A four-state model of the dipole moment μ_y of HSiO⁻, bounded by hand

HSiO⁻ lies in the yz plane, with z pointing from Si to O and H on the +y side. It has Si–H = 1.65 Å, Si–O = 1.58 Å and ∠HSiO = 108°. Take the Coulomb Hamiltonian Ĥ of 8 electrons (16 more are frozen) in 8 orbitals: 8a′² 9a′² 2a″² 10a′² of Hartree–Fock (RHF) in aug-cc-pVDZ, and the span of their 4 most occupied MP2 natural virtuals. A is the dipole moment μ_y, Σqy over all charges q, about the centre of nuclear charge (in D).

Keep only the RHF determinant Φ and the normalized parts 2a″² → 3a″² of ĤΦ, 10a′ → 11a′ of AΦ and 9a′ 2a″ → 3a″ 12a′ of ĤΦ. In that order, rounding defines a finite model. With rows separated by semicolons, the energy above Φ's, in 0.01 Eh, is
H = [0, 14, 0, 13; 14, 92, 0, 13; 0, 0, 40, 0; 13, 13, 0, 133],
and A = 0.073 + 0.1B, with
B = [0, 0, 48, 0; 0, 7, 0, 0; 48, 0, −12, 0; 0, 0, 0, −1].
Enclose ⟨B⟩ in the lowest eigenvector ψ of H, whose eigenvalue is E₀. Bounds are rounded outwards.

The bounds on s² and 2sΔ, and the second proof's energy U, are rounded up before they are used. Widths and the percentage come from the printed numbers.

Without its first row and column, H has Gershgorin discs that start at 92 − 13 = 79, 40 and 133 − 13 = 120. By interlacing, its second eigenvalue is at least β = 40. The discs of B give −60 ≤ B ≤ 48. A trial vector with mean energy U and variance σ² is within an angle of ψ whose sine s obeys s² ≤ σ²/(σ² + (β − U)²). If B has mean b and variance Δ² in it, splitting ψ along and across it gives b − 2sΔ − s²(b + 60) ≤ ⟨B⟩ ≤ b + 2sΔ + s²(48 − b).

Φ itself has U = b = 0, σ² = 14² + 13² = 365 and Δ² = 48² = 2304. So s² ≤ 365/(365 + 40²) ≈ 0.186, 2sΔ ≤ 41.5, and ⟨B⟩ lies in [−53, 51].

First-order perturbation theory gives (1, −14/92, 0/40, −13/133), and 20 times that rounds to v = (20, −3, 0, −2). Then v·v = 413, Hv = (−68, −22, 0, −45) and Bv = (0, −21, 960, 2), so U = −1204/413 ≈ −2.91525, σ² = 7133/413 − U² ≈ 8.7725, b = 59/413 ≈ 0.143 and Δ² = 922045/413 − b² ≈ 2233. So s² ≤ 8.7725/(8.7725 + 42.915²) ≈ 0.00475, 2sΔ ≤ 6.52, and ⟨B⟩ lies in [−7, 7].

Correcting each entry but the first by its residual over H_ii − U gives (20, −3 + 30.7/94.9, 0/42.9, −2 + 50.8/135.9), and 5 times that rounds to v = (100, −13, 0, −8). Then v·v = 10233, Hv = (−286, 100, 0, 67) and Bv = (0, −91, 4800, 8), so U = −30436/10233 ≈ −2.974299, σ² = 96285/10233 − U² ≈ 0.56281, b = 1119/10233 ≈ 0.109 and Δ² = 23048345/10233 − b² ≈ 2252. So s² ≤ 0.56281/(0.56281 + 42.974²) ≈ 0.000305, 2sΔ ≤ 1.66, and ⟨B⟩ lies in [−1.6, 1.8].

A second proof needs no gap. If H + λB − L is positive, its mean in ψ gives λ⟨B⟩ ≥ L − E₀ ≥ L − U, with U = −2.9742 from the last v. Each L is just under the lowest eigenvalue of H + λB, found numerically, at the best of 12 round λ of each sign. For λ = 0.01 and L = −2.9832 that matrix is [2.9832, 14, 0.48, 13; 14, 95.0532, 0, 13; 0.48, 0, 42.8632, 0; 13, 13, 0, 135.9732]. Eliminating from the last row up, exactly but shown rounded, leaves [1.74031, 12.75711, 0.48; 12.75711, 93.81031, 0; 0.48, 0, 42.8632], then [1.73493, 12.75711; 12.75711, 93.81031], and finally 1.73493 − 12.75711²/93.81031 ≈ 0.0001. All pivots are positive, so ⟨B⟩ ≥ (−2.9832 + 2.9742)/0.01 = −0.9.

For λ = −0.01 and L = −2.9855 that matrix is [2.9855, 14, −0.48, 13; 14, 94.9155, 0, 13; −0.48, 0, 43.1055, 0; 13, 13, 0, 135.9955]. Eliminating from the last row up, exactly but shown rounded, leaves [1.74281, 12.75731, −0.48; 12.75731, 93.67281, 0; −0.48, 0, 43.1055], then [1.73747, 12.75731; 12.75731, 93.67281], and finally 1.73747 − 12.75731²/93.67281 ≈ 5×10⁻⁵. All pivots are positive, so ⟨B⟩ ≤ (−2.9855 + 2.9742)/(−0.01) = 1.13.

The second proof's interval is 1.7 times narrower than the first proof's best. Together they put ⟨B⟩ in [−0.9, 1.13], and this model's ⟨A⟩ in [−0.017, 0.186] D. Diagonalization (uncertified) gives E₀ = −2.9790, a second eigenvalue of 40.0 against β = 40, and ⟨B⟩ = 0.120, of whose size the width is 1690%. With all ¹A′ states of these orbitals, ⟨A⟩ would be 0.06; the bounds cover neither the truncation nor the rounding.